The order of the low levels of He₄H₂⁸⁺ (regular octahedron, R = 1.25 bohr)

Two electrons move in the continuum around fixed nuclei: He(1) and He(2) are the poles of a regular octahedron with every edge R, and He(3), H(1), He(4) and H(2) go round its equator, where R = 1.25. In atomic units Ĥ = h₁ + h₂ + 1/r₁₂, with h = −∇²/2 − 2/r_He(1) − 2/r_He(2) − 2/r_He(3) − 1/r_H(1) − 2/r_He(4) − 1/r_H(2). Energies omit the nuclear repulsion, 8·2/1.25 + 4·4/1.25 + 1/1.7678 + 2·4/1.7678 ≈ 30.691. The point group is D4h, with He(1) at (0, −0.88, 0) and H(1) at (0, 0, 0.88) and the others placed by symmetry. Levels are numbered 1¹A₁g, 2¹A₁g, … in each sector. How much of their order can be proved?

Bounds are rounded outwards (lower ones down, upper ones up). Gaps come from the printed numbers.

The states of h below −2.51 are counted by the eigenvalues above 1 of its Birman–Schwinger kernel. Expanding that in 1710 Sturmians, with a bound on the rest, shows that eigenvalue number 27 is at most 0.959, so there are only 26: 5×a₁g + 4×eu + 3×a₂u + 2×b₁g + 2×b₂g + 2×eg + b₂u + b₁u. Gaussian orbitals |i⟩ approximate those, and 2×a₁g + b₂g + eg more allow for correlation. Bounds on their residuals prove h ≥ Σ eᵢ|i⟩⟨i| − 2.51(1 − P), where P projects on all 31. These are the main ones used below, with their radius about the centre of charge, their mean inverse distance from each kind of centre (which shows where they sit) and their e:

orbital | √⟨r²⟩ | ⟨1/r_He(1)⟩ | ⟨1/r_H(1)⟩ | e
1a₁g | 0.857 | 1.14 | 0.99 | −9.213
1eu | 1.05 | 1.16 | 0.82 | −7.511
1a₂u | 1.12 | 0.82 | 1.23 | −6.435
1b₁g | 1.19 | 1.19 | 0.74 | −6.067
2a₁g | 1.3 | 0.87 | 1.00 | −5.132
3a₁g | 1.6 | 0.70 | 0.84 | −4.748
1b₂g | 1.5 | 0.79 | 0.67 | −4.644
1eg | 1.5 | 0.72 | 0.75 | −4.417

Without repulsion a configuration has its bare energy, the sum of its e. A state with an electron outside P is only known to lie above −9.213 − 2.51 = −11.723, a ceiling on every bound from these orbitals. Bazley's projection restores part of the repulsion: by Cauchy–Schwarz, 1/r₁₂ is at least the operator that is (Q r₁₂ Q)⁻¹ on a set Q of configurations and 0 elsewhere, so that replacement lowers every level. Here Q holds all 961 products, and the true Ĥ in the same space gives upper bounds (46 s). Each gap is relative to the level's distance below the one-electron ion at −9.212.

level | leading configuration (uncertified) | its bare energy | lower | upper | gap
1¹A₁g | (1a₁g)² 98% | −9.213 − 9.213 = −18.426 | −17.407 | −17.354 | 0.65%
1³Eu | 1a₁g 1eu over 99% | −9.213 − 7.511 = −16.724 | −15.994 | −15.973 | 0.31%
1¹Eu | 1a₁g 1eu 98% | −9.213 − 7.511 = −16.724 | −15.651 | −15.541 | 1.7%
1³A₂u | 1a₁g 1a₂u over 99% | −9.213 − 6.435 = −15.648 | −14.902 | −14.875 | 0.48%
1¹A₂u | 1a₁g 1a₂u 98% | −9.213 − 6.435 = −15.648 | −14.711 | −14.628 | 1.5%
1¹B₁g | 1a₁g 1b₁g 65% | −9.213 − 6.067 = −15.280 | −14.589 | −14.564 | 0.47%
1³B₁g | 1a₁g 1b₁g over 99% | −9.213 − 6.067 = −15.280 | −14.526 | −14.477 | 0.93%
1³A₂g | (1eu)² over 99% | −7.511 − 7.511 = −15.022 | −14.267 | −14.235 | 0.64%
1¹B₂g | (1eu)² 96% | −7.511 − 7.511 = −15.022 | −14.253 | −14.214 | 0.78%
2¹A₁g | (1eu)² 88% | −7.511 − 7.511 = −15.022 | −14.096 | −13.999 | 2.0%
2¹B₁g | (1eu)² 63% | −7.511 − 7.511 = −15.022 | −13.914 | −13.712 | 4.5%
1³A₁g | 1a₁g 2a₁g 98% | −9.213 − 5.132 = −14.345 | −13.621 | −13.584 | 0.85%
3¹A₁g | 1a₁g 2a₁g 87% | −9.213 − 5.132 = −14.345 | −13.495 | −13.410 | 2.0%
2³A₁g | 1a₁g 3a₁g 98% | −9.213 − 4.748 = −13.961 | −13.325 | −13.302 | 0.56%
4¹A₁g | 1a₁g 3a₁g 95% | −9.213 − 4.748 = −13.961 | −13.248 | −13.190 | 1.5%
1¹Eg | 1eu 1a₂u 76% | −7.511 − 6.435 = −13.946 | −13.238 | −13.214 | 0.60%
1³Eg | 1eu 1a₂u 97% | −7.511 − 6.435 = −13.946 | −13.212 | −13.181 | 0.78%
1³B₂g | 1a₁g 1b₂g 99% | −9.213 − 4.644 = −13.857 | −13.177 | −13.149 | 0.71%
2¹B₂g | 1a₁g 1b₂g 95% | −9.213 − 4.644 = −13.857 | −13.104 | −13.036 | 1.8%
2³Eg | 1a₁g 1eg 97% | −9.213 − 4.417 = −13.630 | −12.966 | −12.938 | 0.75%
2³Eu | 1eu 1b₁g 98% | −7.511 − 6.067 = −13.578 | −12.945 | −12.909 | 0.97%
2¹Eg | 1a₁g 1eg 75% | −9.213 − 4.417 = −13.630 | −12.863 | −12.789 | 2.1%

The same calculation puts every other level at −12.661 or above, so exactly 9·1 + 3·2 + 6·3 + 4·6 = 57 states lie lower, counting each level's spin and spatial degeneracy. The proved order is 1¹A₁g < 1³Eu < 1¹Eu < 1³A₂u < 1¹A₂u < 1¹B₁g < 1³B₁g < {1³A₂g, 1¹B₂g} < 2¹A₁g < 2¹B₁g < 1³A₁g < 3¹A₁g < 2³A₁g < {4¹A₁g, 1¹Eg, 1³Eg} < 1³B₂g < 2¹B₂g < {2³Eg, 2³Eu} < 2¹Eg, with chains of overlapping enclosures in braces. Within braces, 1¹Eg lies below 1³Eg. Repulsion puts 2³Eu below 2¹Eg, although 1eu 1b₁g starts 0.052 above 1a₁g 1eg.

Separate Temple–Lehmann bounds with correlated Gaussians narrow 1¹A₁g to [−17.360956, −17.360703], 1³Eu to [−15.975507, −15.975375] and 1¹Eu to [−15.557840, −15.557611].

Where one configuration makes up at least half of both a triplet and a singlet of the same symmetry, the best of these enclosures test Hund's rule. The means are those of the pure configuration in each spin:

configuration | levels | ⟨r₁₂⟩ | ⟨1/r₁₂⟩ | singlet − triplet | lower level
1a₁g 1eu | 1³Eu, 1¹Eu | 1.47, 1.03 | 0.763, 1.26 | [0.417535, 0.417896] | triplet
1a₁g 1a₂u | 1³A₂u, 1¹A₂u | 1.45, 1.18 | 0.786, 1.07 | [0.164, 0.274] | triplet
1a₁g 1b₁g | 1³B₁g, 1¹B₁g | 1.39, 1.33 | 0.813, 1.05 | [−0.112, −0.038] | singlet
1a₁g 2a₁g | 1³A₁g, 3¹A₁g | 1.48, 1.42 | 0.779, 0.953 | [0.089, 0.211] | triplet
1a₁g 3a₁g | 2³A₁g, 4¹A₁g | 1.70, 1.65 | 0.676, 0.817 | [0.054, 0.135] | triplet
1eu 1a₂u | 1³Eg, 1¹Eg | 1.45, 1.43 | 0.782, 0.858 | [−0.057, −0.002] | singlet
1a₁g 1b₂g | 1³B₂g, 2¹B₂g | 1.59, 1.56 | 0.729, 0.832 | [0.045, 0.141] | triplet
1a₁g 1eg | 2³Eg, 2¹Eg | 1.63, 1.61 | 0.706, 0.780 | [0.075, 0.177] | triplet